Choosing moments to bound the energy of the cation of maleimide in the Hubbard model

The neutral parent is C₄H₃NO₂, with the SMILES O=C1C=CC(=O)N1. Its seven heavy atoms, numbered in that order, have one π orbital each, and the seven bonds are 1–2–3–4–5–6, 2–7 and 5–7. The Hamiltonian is H = −t Σ hᵢⱼ + Σ εᵢnᵢ + U Σ nᵢ↑nᵢ↓, where hᵢⱼ = Σσ (c†ᵢσ cⱼσ + h.c.) hops along a bond. Here t = 1 and U = 8, so energies are in units of t. The site energy εᵢ is −1 on oxygens 1 and 6, −5.5 on nitrogen 7, and 0 elsewhere.

E₀ is the lowest energy of this finite lattice model with seven π electrons. Which of 10 families of constraints raise a lower bound on it most?

Bounds are rounded outwards (lower ones down, upper ones up). Unless stated otherwise, gaps and percentages come from the printed numbers.

The Hückel levels are −5.8666, −1.8386, −1.7321, −1, 0, 1.2052 and 1.7321, so seven free electrons leave an open shell, with one in the orbital at −1, at a total of −19.87. With the interaction, the best determinant found gives E₀ ≤ −9.3371, and a Lanczos vector of spin 1/2 over 1225 determinants gives E₀ ≤ −10.0822. Their difference, 0.7451, serves as the correlation energy.

A ground state chosen with total Sᶻ = ½ makes the matrix ⟨A†B⟩ positive semidefinite for A, B in any list of operators, and has ⟨A†(Σnᵢ − 7)⟩ = ⟨A†(Sᶻ − ½)⟩ = 0, so the least ⟨H⟩ under these conditions is a lower bound. The first list has 1, cᵢσ, nᵢ, nᵢ↑nᵢ↓, cᵢ↑cᵢ↓, the spins Sᵢ and their adjoints. Averaging over the symmetry (1↔6, 2↔5, 3↔4) leaves 159 unknown moments, and the bound is −15.7776. No state has the optimal moments found. They make atom 2 empty, single and double with probabilities p₀ = 0.000, p₁ = 1.000 and p₂ = 0.000, for which Cauchy–Schwarz limits √(⟨h₁₂⟩² + ⟨h₂₃⟩² + ⟨h₂₇⟩²) to √(8p₁)(√p₀ + √p₂) = 0.00, yet they have √(1.459² + 0.792² + 1.045²) = 1.96.

At atom 2 the equations of motion are
  [c₂↑, H] = −c₁↑ − c₃↑ − c₇↑ + 8n₂↓c₂↑,
  [n₂↓c₂↑, H] = 8n₂↓c₂↑ − (n₂↓c₁↑ − S⁻₂c₁↓ + c†₁↓c₂↑c₂↓) − (n₂↓c₃↑ − S⁻₂c₃↓ + c†₃↓c₂↑c₂↓) − (n₂↓c₇↑ − S⁻₂c₇↓ + c†₇↓c₂↑c₂↓).
They suggest some of these 10 candidates, each taken together with adjoints, spin-rotated images and i ↔ j:
- Hubbard operators: nᵢ↓cᵢ↑ on the 7 atoms
- bond hops: c†ᵢσ cⱼσ′ on the 7 bonds
- spin-dressed electrons: Sᶻᵢcⱼ↑ + S⁻ᵢcⱼ↓ on the 7 bonds
- charge-dressed electrons: nᵢcⱼ↑ on the 7 bonds
- pair-dressed holes: c†ⱼ↓cᵢ↑cᵢ↓ on the 7 bonds
- electron triples: cᵢ↑cᵢ↓cⱼ↑ on the 7 bonds
- spin twists: Sᵢ×Sⱼ on the 7 bonds
- distant spin dressings: Sᶻᵢcₖ↑ + S⁻ᵢcₖ↓ on the 9 pairs i, k two bonds apart
- distant pairs: cᵢσ cₖσ′ on the 9 pairs i, k two bonds apart
- three-site density matrices: ρ ⪰ 0 on the 9 connected triples

Each round tries every candidate left. The table gives the share of the remaining gap that it closes, and the best is kept. A row ends when its family is kept. We stop after six rounds. Figures for sets whose bounds aren't printed use unrounded values.

candidate | round 1 | round 2 | round 3 | round 4 | round 5 | round 6
Hubbard operators | 86% | 34% | 58%
bond hops | 81% | 38% | 33% | 2% | 1% | 1%
spin-dressed electrons | <0.1% | 40%
charge-dressed electrons | 66% | 5% | 9% | 8% | 11% | 13%
pair-dressed holes | 61% | 1% | 5% | 11% | 13%
electron triples | 0% | 23% | 22% | 1% | 0.5% | 1%
spin twists | 0% | 26% | 2% | 3% | 1% | 1%
distant spin dressings | <0.1% | 9% | 13% | 32%
distant pairs | 7% | 11% | 3% | 1% | 0% | 0%
three-site density matrices | 88%

round | added | moments | largest block | seconds for the kept set | E₀ ≥ | gap/correlation energy
1 | three-site density matrices | 965 | 11 | 2.4 | −10.7889 | 95%
2 | spin-dressed electrons | 1051 | 11 | 3.0 | −10.5093 | 57%
3 | Hubbard operators | 1101 | 15 | 3.3 | −10.2622 | 24%
4 | distant spin dressings | 1553 | 24 | 6.9 | −10.2039 | 16%
5 | pair-dressed holes | 1898 | 31 | 11 | −10.1881 | 14%
6 | charge-dressed electrons | 2339 | 38 | 20 | −10.1742 | 12%

The spin-dressed electrons work together with the three-site density matrices: they raise the bound by under 0.001 in round 1, but by 0.2796 in round 2. Once the three-site density matrices are in, the gain from Hubbard operators falls from 4.909 to 0.243. Leaving one family out of the final set multiplies its gap by 1.21 (three-site density matrices), 2.5 (spin-dressed electrons), 3.0 (Hubbard operators), 1.57 (distant spin dressings), 1.18 (pair-dressed holes) and 1.15 (charge-dressed electrons).

Here are some uncertified moments of the optima found, beside the symmetry-averaged trial state's.

moment | round 1 | round 2 | round 6 | trial state
⟨n₁⟩ | 1.000 | 0.996 | 0.998 | 0.998
⟨n₂⟩ | 0.910 | 0.910 | 0.902 | 0.900
⟨n₃⟩ | 0.979 | 0.982 | 0.978 | 0.982
⟨n₇⟩ | 1.223 | 1.222 | 1.245 | 1.240
⟨n₁↑n₁↓⟩ | 0.031 | 0.023 | 0.022 | 0.023
⟨n₂↑n₂↓⟩ | 0.044 | 0.033 | 0.033 | 0.031
⟨n₃↑n₃↓⟩ | 0.049 | 0.044 | 0.035 | 0.035
⟨n₇↑n₇↓⟩ | 0.242 | 0.237 | 0.255 | 0.250
⟨h₁₂⟩ | 0.775 | 0.645 | 0.660 | 0.673
⟨h₂₃⟩ | 0.812 | 0.655 | 0.486 | 0.399
⟨h₂₇⟩ | 0.976 | 0.914 | 0.841 | 0.828
⟨h₃₄⟩ | 0.851 | 0.872 | 0.840 | 0.888
⟨S₁·S₂⟩ | −0.412 | −0.333 | −0.396 | −0.416
⟨S₂·S₃⟩ | −0.352 | −0.241 | −0.156 | −0.090
⟨S₂·S₇⟩ | −0.340 | −0.323 | −0.308 | −0.297
⟨S₃·S₄⟩ | −0.452 | −0.519 | −0.558 | −0.627

The mean occupations per one-electron orbital, each rounded on its own, are:

level | round 1 | round 2 | round 6 | trial state
−5.8666 | 1.546 | 1.520 | 1.512 | 1.502
−1.8386 | 1.312 | 1.328 | 1.303 | 1.308
−1.7321 | 1.638 | 1.372 | 1.406 | 1.389
−1.0000 | 1.270 | 1.401 | 1.229 | 1.230
0.0000 | 0.638 | 0.600 | 0.683 | 0.655
1.2052 | 0.274 | 0.417 | 0.435 | 0.448
1.7321 | 0.322 | 0.361 | 0.432 | 0.467

With the multipliers checked in interval arithmetic, the families kept give −10.1742 ≤ E₀ ≤ −10.0822.